A lower bound on the ¹S energy of Sb⁴⁵⁺ from three moments of the distance between electrons

In Sb⁴⁵⁺, N = 6 electrons move around a fixed nucleus of charge Z = 51. In atomic units their nonrelativistic Hamiltonian is H = Σ h_i + Σ 1/r_ij, with h = −½∇² − Z/r and the second sum over the 15 pairs. We bound E, the lowest energy with total spin S = 0, orbital angular momentum L = 0 and even parity, in the continuum and not just in a basis set. H conserves those and the z components of S and L, so we fix them all. States and levels of H always mean those of this sector. Working is shown rounded, but the final bounds have been verified in interval arithmetic from the exact integrals. Bounds on E are rounded outwards, and the windows between them come from the printed numbers. Some other working uses unrounded values, so its last digits may not match, and a number printed as zero may only be small.

Shells and pairs
The levels of h are −Z²/2n², which is −1300.5 for the K shell (1s) and −325.125 for the L shell (2s and 2p). Call everything orthogonal to them external, or X. There h ≥ −Z²/18 = −144.5. The lowest occupation of the shells is K²L⁴, with a one-electron energy of −(3/2)Z² = −3901.5. It has two ¹S terms, from the configurations A = 1s² 2s² 2p² and B = 1s² 2p⁴.

The mean of any function of r₁₂ in a pair state is a combination of the direct and exchange radial integrals F^k and G^k of its k-th Legendre component. For Z = 1 these are:
integral | r₁₂ | 1/r₁₂ | 1/r₁₂²
F⁰(1s,1s) | 35/16 | 5/8 | 2/3
F⁰(1s,2s) | 1007/162 | 17/81 | 0.09007
G⁰(1s,2s) | −896/19683 | 16/729 | 512/10935
F⁰(1s,2p) | 2549/486 | 59/243 | 0.08833
G¹(1s,2p) | −896/2187 | 112/2187 | 256/3645
F⁰(2s,2s) | 2167/256 | 77/512 | 4/105
F⁰(2s,2p) | 2001/256 | 83/512 | 17/420
G¹(2s,2p) | −837/256 | 45/512 | 3/56
F⁰(2p,2p) | 1815/256 | 93/512 | 11/210
F²(2p,2p) | −165/256 | 45/512 | 2/21

They scale as 1/Z, Z and Z². Here are the pair states at Z = 51, with the mean number of pairs that the ¹S terms have in each.
pair | number in A | number in B | integrals | ⟨r₁₂⟩ | ⟨1/r₁₂⟩ | ⟨1/r₁₂²⟩
1s² ¹S | 1 | 1 | F⁰ | 0.04289 | 31.88 | 1734
1s2s ¹S | 1 | 0 | F⁰ + G⁰ | 0.1210 | 11.82 | 356.0
1s2s ³S | 3 | 0 | F⁰ − G⁰ | 0.1228 | 9.584 | 112.5
1s2p ¹P° | 1 | 2 | F⁰ + (1/3)G¹ | 0.1002 | 13.25 | 290.6
1s2p ³P° | 3 | 6 | F⁰ − (1/3)G¹ | 0.1055 | 11.51 | 168.9
2s² ¹S | 1 | 0 | F⁰ | 0.1660 | 7.670 | 99.09
2s2p ¹P° | 1 | 0 | F⁰ + (1/3)G¹ | 0.1319 | 9.762 | 151.7
2s2p ³P° | 3 | 0 | F⁰ − (1/3)G¹ | 0.1746 | 6.773 | 58.83
2p² ¹S | 1 | 4/3 | F⁰ + (2/5)F² | 0.1340 | 11.06 | 235.3
2p² ³P | 0 | 3 | F⁰ − (1/5)F² | 0.1415 | 8.367 | 86.70
2p² ¹D | 0 | 5/3 | F⁰ + (1/25)F² | 0.1385 | 9.443 | 146.2
The pairs 2s² ¹S and 2p² ¹S have the same symmetry. The element between them, −G¹(2s,2p)/√3, is 0.03701 for r₁₂, −2.588 for 1/r₁₂ and −80.45 for 1/r₁₂². That is all that connects A and B, with a factor 2√3/3.

The upper bound
Summed over the pairs, the repulsion is 31.88 + 11.82 + 3·9.584 + 13.25 + 3·11.51 + 7.670 + 9.762 + 3·6.773 + 11.06 = 169.0 in A, likewise 183.0 in B, and −3.0 between them. The lower eigenvalue of that matrix is 168.4, so the hydrogenic state has the energy −3733.1. With Z − q in place of Z in its orbitals, it has −(3/2)(Z² − q²) + 3.303(Z − q). That is least at q = 1.10, and gives E ≤ −3734.8. Hydrogenic orbitals with the separate charges 50.7 for 1s, 49.4 for 2s and 48.4 for 2p, made orthogonal in order of n, give E ≤ −3735.4 from A alone.

A first lower bound
Bazley's inequality says that 1/r₁₂ ≥ Π(Π r₁₂ Π)⁻¹Π for any projector Π on pair states. For each pair we may choose Π according to where the other electrons are, since that commutes with everything that acts on the pair. Take Π to project on the KK, KL or LL pair states, whichever makes the number of K electrons 2. The resulting Hamiltonian conserves the occupation of the shells. With two K electrons, each pair within the K and L shells keeps a repulsion of 1/⟨r₁₂⟩. The exception is 2s² ¹S with 2p² ¹S, whose 2 × 2 matrix has to be inverted. That gives them 6.421 and 7.955, with −1.774 between them. All other pairs keep nothing.

In K²L⁴ the repulsion kept is 23.31 + 8.265 + 3·8.145 + 9.984 + 3·9.477 + 6.421 + 7.582 + 3·5.726 + 7.955 = 133.6 in A, likewise 144.0 in B, and −2.0 between them. The lower eigenvalue of that matrix is 133.2, which gives an energy of −3768.3. In K²L³X, the K and L electrons must have spin 1/2. Of such terms, 1s² 2s² 2p with 1s² 2p³ ²P° keeps the least repulsion, 23.31 + 8.265 + 3·8.145 + (1/2)·9.984 + (3/2)·9.477 + 6.421 + (1/2)·7.582 + (3/2)·5.726 = 94.0 in 1s² 2s² 2p, likewise 102.9 in 1s² 2p³, and −1.4 between them. The lower eigenvalue of that matrix is 93.8. In the same way, each other occupation that occurs in the sector has a floor under its energy.
occupation | one-electron energy ≥ | lowest term | repulsion kept | floor
K²L³X | −3720.9 | 1s² 2s² 2p with 1s² 2p³ ²P° | 93.8 | −3627.1
K²L²X² | −3540.2 | 1s² 2s² with 1s² 2p² ¹S | 62.0 | −3478.2
KL⁵ | −2926.1 | – | 0 | −2926.1
KL⁴X | −2745.5 | – | 0 | −2745.5
KL³X² | −2564.9 | – | 0 | −2564.9
L⁶ | −1950.8 | – | 0 | −1950.8
L⁵X | −1770.1 | – | 0 | −1770.1
L⁴X² | −1589.5 | – | 0 | −1589.5
Of the remaining occupations that symmetry doesn't rule out, K²LX³ has the lowest floor, −3320.0.
Every floor is higher, so E ≥ −3768.4.

Spending the spare energy
The other occupations have energy to spare, and we can trade it for more repulsion in the lowest one. Write V = 1/r₁₂, W = Π(Π r₁₂ Π)⁻¹Π and Q = 1 − Π. Bazley's inequality loses Δ = ΠVΠ − W. For any operator Y, expanding (1 − r₁₂Y)†V(1 − r₁₂Y) ≥ 0 gives V ≥ Y + Y† − Y†r₁₂Y. With Y = (1 − τ)W + τVΠ, that is V ≥ ΠVΠ − (1 − τ)²Δ + τ(QVΠ + ΠVQ). The last term takes the pair out of Π, and we remove it by completing a square with any κ > 0:
V ≥ ΠVΠ − (1 − τ)²Δ − τ²σ²/κ − κQ, where σ² = ΠV²Π − (ΠVΠ)².
The best τ is Δκ/(Δκ + σ²), which recovers τΔ. In return, a pair that is outside Π now attracts with strength κ. We use this only where the other electrons' shells are those of K²L⁴ less a pair in Π, with its own κ and τ for KK, KL and LL pairs, and keep Bazley's inequality elsewhere.

For example, 1s2p ³P° has Δ = 11.51 − 1/0.1055 = 2.04 and σ² = 168.9 − 11.51² = 36.3. For small κ a class of pairs recovers about κΔ²/σ². Summed over the pairs:
pairs | Δ | σ² | Δ²/σ² in A
KK | 8.56 | 718 | 0.10
KL | 17.3 in A, 18.7 in B | 502 in A, 448 in B | 0.59
LL | 9.67 in A, 11.7 in B, −0.940 between | 235 in A, 287 in B, −36.9 between | 0.40

Each other occupation pays for every pair whose removal leaves the same shells as removing a pair from K²L⁴. Its spare energy, the height of its floor above −3768.3, has to cover both that payment and the gain in the bound.
occupation | spare energy | payment
K²L³X | 141.2 | 2κ_KL + 3κ_LL
K²L²X² | 290.1 | κ_LL
KL⁵ | 842.2 | 5κ_KK + 10κ_KL
KL⁴X | 1023 | κ_KK + 4κ_KL
KL³X² | 1203 | κ_KL
L⁶ | 1818 | 15κ_KK
L⁵X | 1998 | 5κ_KK
L⁴X² | 2179 | κ_KK

The occupation with the least to spare for each payment is K²L³X. A unit of its spare energy buys at first 0.59/2 = 0.30 from KL pairs or 0.40/3 = 0.13 from LL pairs. It pays nothing for KK pairs, so only the other occupations limit κ_KK. We optimize the prices in several forms, to two digits, and note which occupation has the least left over.
form | κ_KK | κ_KL | κ_LL | least left over | gain
all equal | 25 | 25 | 25 | K²L³X | 14.8
only KK pairs | 120 | 0 | 0 | L⁶ | 5.0
only KK and KL pairs | 57 | 54 | 0 | KL⁵ | 14.7
only KK and LL pairs | 120 | 0 | 43 | K²L³X | 11.1
all free | 98 | 33 | 19 | K²L³X | 18.0

The proof
KK pairs: σ²/κ is 718/98 = 7.33, so take τ = 0.54 ≈ 8.56/(8.56 + 7.33). The loss is 0.46²·8.56 + 0.54²·7.33 = 3.95.
KL pairs: σ²/κ is 502/33 = 15.2, so take τ = 0.53 ≈ 17.3/(17.3 + 15.2). The loss is 0.47²·17.3 + 0.53²·15.2 = 8.08 in A, 7.95 in B.
LL pairs: σ²/κ is 235/19 = 12.4, so take τ = 0.44 ≈ 9.67/(9.67 + 12.4). The loss is 0.56²·9.67 + 0.44²·12.4 = 5.43 in A, 6.61 in B, −0.671 between.
So K²L⁴ keeps a repulsion of 151.6 in A, 164.5 in B and −2.3 between them, with the lower eigenvalue 151.2, for an energy of −3750.3. After paying, the lowest other floors are −3627.1 − 2·33 − 3·19 = −3750.1 for K²L³X, −2926.1 − 5·98 − 10·33 = −3746.1 for KL⁵ and −3478.2 − 19 = −3497.2 for K²L²X².

Result
−3750.4 ≤ E ≤ −3735.4. The window of 15.0 is 8.9% of the hydrogenic state's repulsion, where Bazley's inequality alone left 33.0.